Delsarte–Yudin and Cohn–Woo three-point bounds for 27 particles on the sphere S⁶ with the Coulomb repulsion 1/r

N = 27 classical particles lie on the unit sphere in ℝ⁷, and r is the chord between two. The energy E sums 1/r over all 351 pairs, and E₀ is its minimum.

Bounds are rounded outwards (lower ones down, upper ones up). The percentages that pairs and triples leave or close come from the printed bounds, and shares of the slack are rounded so that they add up.

With t = x·y = 1 − r²/2, a pair has f(t) = 1/(2 − 2t)^(1/2). The zonal polynomials of S⁶ are P₁ = t, P₂ = (7t² − 1)/6, P₃ = (3t³ − t)/2, P₄ = (33t⁴ − 18t² + 1)/16, … By the addition theorem, each structure factor S_k = 1 + (2/27) Σ_pairs P_k(t) is a sum of squares. For h = Σ c_k P_k,
E = 364.5 c₀ − 13.5 h(1) + Σ_pairs (f − h) + 13.5 Σ_(k≥1) c_k S_k,
so E₀ ≥ 364.5 c₀ − 13.5 h(1) if h ≤ f and c₁, c₂, … ≥ 0.

Where should h touch f? The uniform moments are ⟨t^j⟩ = 0, 1/7, 0, 1/21, … If S₁ to S_m vanished, a particle's 26 partners would have Σ t^j = 27⟨t^j⟩ − 1 = −1, 20/7, −1, 2/7, … up to j = m. Rule m, the Gauss or Radau quadrature for these sums, puts w partners at each root t of a polynomial. As f's derivatives are nonnegative, its Hermite interpolant there is an h ≤ f. Each has c_k ≥ 0, and proves E₀ ≥ 13.5 Σ w f. The last column is the rule's own 1 + Σ w P_(m+1)(t), which no real configuration can make negative. All entries are calculated from the unrounded t and w.
m | polynomial | t (w) | f(t) | lower bound | S_(m+1)
1 | 26t + 1 | −1/26 (26) | 0.6939 | 243.55 | −3.3
2 | (t + 1)(175t − 13) | −1 (2.73), 0.074 (23.27) | 0.5000, 0.7349 | 249.30 | −2.6
3 | 133t² + 42t − 13 | −0.508 (8.57), 0.192 (17.43) | 0.5758, 0.7868 | 251.766 | 0.64
At m = 4 the rule needs w = −1.3 at t = −1. Rule 3 has S₅ = 2.1, S₆ = 1.1, S₇ = 0.30, S₈ = 1.0, S₉ = 1.3, and nothing negative up to k = 16, so by duality those degrees add nothing.

For an explicit h of degree 3, round the nodes to −0.5, −0.5, 0.2, 0.2 (doubled where h is tangent). Calculated unrounded and shown to 5 decimals, f's divided differences are
order 0: 0.57735, 0.57735, 0.79057, 0.79057
order 1: 0.19245, 0.3046, 0.49411
order 2: 0.16021, 0.27072
order 3: 0.15787
h = 0.57735 + 0.19245(t + 0.5) + 0.16021(t + 0.5)² + 0.15787(t + 0.5)²(t − 0.2)
= 0.70573 + 0.36056t + 0.28651t² + 0.15787t³
= 0.74666 + 0.41318 P₁ + 0.24558 P₂ + 0.10525 P₃.
Here f − h = (t + 0.5)²(t − 0.2)² f⁽⁴⁾(ξ)/24 ≥ 0, h(1) = 1.5107 and E₀ ≥ 251.76.

Could real particles follow rule 3? Call its shells A, B. The polynomials ℓ_a = Σ ℓ_ak P_k that are 1 on shell a and 0 on the others are 0.2746 − 1.4276 P₁, 0.7254 + 1.4276 P₁. Sums of their products would be uniform averages, so a pair in shell c, at t, would carry 27 Σ ℓ_ak ℓ_bk P_k(t)/n_k − ℓ_a(1)δ_bc − ℓ_b(1)δ_ac triangles with the other sides a and b, where n_k = 1, 7 counts harmonics. The table uses the unrounded t and ℓ.
ab on c | Gram determinant | count
AA on A | −0.037 | 0.348
AB on A | 0.546 | 7.22
BB on A | 0.63 | 10.213
AA on B | 0.546 | 3.548
AB on B | 0.63 | 5.019
BB on B | 0.903 | 11.414
The count is positive, although a negative determinant forbids the triangle, for AA on A. About one particle, each of its B partners would see others at azimuthal cosines −0.566 (×5.019), 0.161 (×11.414), so (from the unrounded values) their structure factors on S⁵ would start 0, 0, 0.22, 0.99, 2.04, 0.83.

For three distinct particles x, y, z let u = x·y, v = x·z, p = y·z − uv and q = (1 − u²)(1 − v²). The zonal polynomials of the azimuths about x become Q₀ = 1, Q₁ = p, Q₂ = (6p² − q)/5, Q₃ = (8p³ − 3pq)/5, Q₄ = (80p⁴ − 48p²q + 3q²)/35, Q₅ = (24p⁵ − 20p³q + 3pq²)/7, … Averaged over triples, M_k[i, j] = 25⟨u^i v^j Q_k⟩ + ⟨u^(i+j) (1 − u²)^k⟩ is positive semidefinite, by the same addition theorem, and the Gram determinant requires q ≥ p². A semidefinite program adds this up to total degree D, and interval arithmetic verifies its bound.
D | moments | nearest shells t (w) with w > 0.06, uncertified | lower bound | seconds
6 | 22 | −0.51 (8.6), 0.19 (17.4) | no gain | 0.2
8 | 40 | −0.51 (8.6), 0.19 (17.4) | no gain | 0.6
10 | 66 | −0.65 (0.1), −0.51 (8.4), −0.01 (0.1), 0.19 (17.3) | 251.771 | 1.4
12 | 101 | −0.67 (0.1), −0.51 (8.4), −0.25 (0.1), 0.13 (0.3), 0.19 (17.1) | 251.772 | 5.7
14 | 146 | −0.52 (5.7), −0.48 (2.8), −0.15 (0.1), 0.19 (17.4) | no gain | 5.1
16 | 203 | −0.6 (0.4), −0.5 (8.1), −0.31 (0.1), 0.16 (0.6), 0.19 (16.7) | 251.773 | 31

The best of 1000 numerical descents has, numerically, 5 kinds of site (8 + 8 + 8 + 2 + 1), with t from −0.65 to 0.313. Its verified energy gives 251.773 ≤ E₀ ≤ 251.962. Random positions average 267.43, so the correlation energy (the amount that the upper bound saves) is 15.47. Pairs alone leave 1.3% of the correlation energy. Triples close 0% of that at D = 6, 0% at D = 8, 2.6% at D = 10, 3.1% at D = 12, 3.1% at D = 14 and 3.6% at D = 16, leaving 1.2%.

At D = 10 the gain over pairs (uncertified) falls to under 1% without q ≥ p², 90% without M₀, 25% without M₁ and under 1% without M₂. It stays above 95% without any one of M₃, M₄ and M₅. At D = 16, S₁ to S₅ are 0, 0, 0.00080, 0.65, 2.1 in the relaxed optimum (where 0 means under 10⁻⁴) and 2.0×10⁻⁷, 0.0012, 0.032, 0.78, 1.9 in the trial. On the trial, the certificate's slack comes from penalized triangles (58%), M₂ (23%), M₃ (8%), M₀ (6%) and smaller terms (5%). No pair's slack can exceed the gap, so interval bounds on it show that a ground state has every r ≥ 0.28.